Random pinning in a harmonic edge-centred triangular lattice: the zero-point energy

Atoms of mass 1 on the infinite edge-centred triangular lattice (a B site divides each bond of a triangular lattice of A sites) have one displacement x each. An A site (1/4 of all) has 6 neighbours, and a B site has 2 neighbours. A bond costs ½K(x_i − x_j)², with K = 1, and each site has a tether x². Independently, with probability 1/3, each tether has its stiffness multiplied by 16.
Bound the quantum ground-state energy per atom, e, with ħ = 1.

Bounds and ranges, including those in percent, are rounded outwards (lower ends down, upper ends up). Gaps and other percentages come from the printed bounds.

Let ξ = 1 or 16 be the factor on a tether's stiffness, so that ξ_k = ⟨ξᵏ⟩ = 6, 86, 1366, 21846. With D the force-constant matrix in mass-weighted coordinates, e = ½ tr √D per atom. This is 1.088741 to 1.088742 if every ξ = 1, and 2.956287 to 2.956288 if every ξ = 16. It is jointly concave in the ξ's and, as a trace norm, jointly convex in their square roots. By Jensen's inequality, the uniform crystal with ξ = 6 gives e ≤ 1.931, and that with ξ = 4 = ⟨√ξ⟩² gives e ≥ 1.648. Raising one ξ lowers D^(−1/2), and with it the slope of e in any other, so e is also concave in the probability. Two pure domains thus give e ≥ 2/3 × 1.088741 + 1/3 × 2.956287 ≥ 1.711.

At most μ₀ = 1 mode per atom can have ω > 0. The moments μ_k = tr Dᵏ per atom are sums over closed walks on the atoms. Staying has the weight (6 + 2ξ)/m on A and (2 + 2ξ)/m on B, and stepping along a bond −K/m. Using one tether j times brings a factor ξ_j:
μ₁ = 3 + 2ξ₁ = 15
μ₂ = 15 + 12ξ₁ + 4ξ₂ = 431
μ₃ = 96 + 90ξ₁ + 36ξ₂ + 8ξ₃ = 14660
μ₄ = 669 + 768ξ₁ + 336ξ₂ + 24ξ₁² + 96ξ₃ + 16ξ₄ = 515709

Now 2e sums ω over the modes, and μ_k sums ω²ᵏ. By Hölder's inequality, e ≤ ½√(μ₀μ₁) ≤ 1.9365 and e ≥ ½√(μ₁³/μ₂) ≥ 1.3991. Polynomials that are nonnegative for ω ≥ 0 and have no odd power beyond ω, summed over the modes, do better:
(ω − 2)²(ω − 6)²(ω² + 16ω + 76) = ω⁶ − 92ω⁴ + 3760ω² − 12288ω + 10944 ≥ 0, so 24576e ≤ 10944μ₀ + 3760μ₁ − 92μ₂ + μ₃, or e ≤ 1.7234.
ω(ω − 3)²(ω − 6)²(11ω³ + 198ω² + 1251ω + 2916) = 11ω⁸ − 1026ω⁶ + 33291ω⁴ − 539460ω² + 944784ω ≥ 0, so 1889568e ≥ 539460μ₁ − 33291μ₂ + 1026μ₃ − 11μ₄, or e ≥ 1.6468.

Such polynomials with n double roots need the moments up to μ_2n, and the best roots are Gauss nodes. The moments are exact, from an expansion in the fluctuations of ξ with the listed number of terms.
n | μ_2n/μ_(2n−1) | terms | e ≥ | e ≤ | gap/upper bound | seconds from n − 1 to n
2 | 35.2 | 44 | 1.666 | 1.722 | 3.3% | 0.001
3 | 35.7 | 140 | 1.6941 | 1.7160 | 1.3% | 0.002
4 | 36.0 | 430 | 1.71276 | 1.71354 | 0.046% | 0.002
5 | 36.3 | 1242 | 1.71300 | 1.71347 | 0.027% | 0.004
6 | 36.6 | 3550 | 1.713354 | 1.713434 | 0.0047% | 0.01
8 | 37.2 | 28156 | 1.713427 | 1.713430 | 0.00018% | 0.08
In all, 1.713427 ≤ e ≤ 1.713430.

The random mixture lies 0.126% to 0.128% above two pure domains. At other probabilities, with n = 11:
probability | μ₁ | μ₂ | e ≥ | e ≤ | excess over domains
0.1 | 8 | 151 | 1.276393 | 1.276394 | 0.070% to 0.071%
0.25 | 12.5 | 331 | 1.557474 | 1.557475 | 0.118% to 0.119%
0.5 | 20 | 631 | 2.024926 | 2.024927 | 0.119% to 0.120%
0.75 | 27.5 | 931 | 2.491175 | 2.491176 | 0.071% to 0.072%
0.9 | 32 | 1111 | 2.770374 | 2.770375 | 0.030% to 0.031%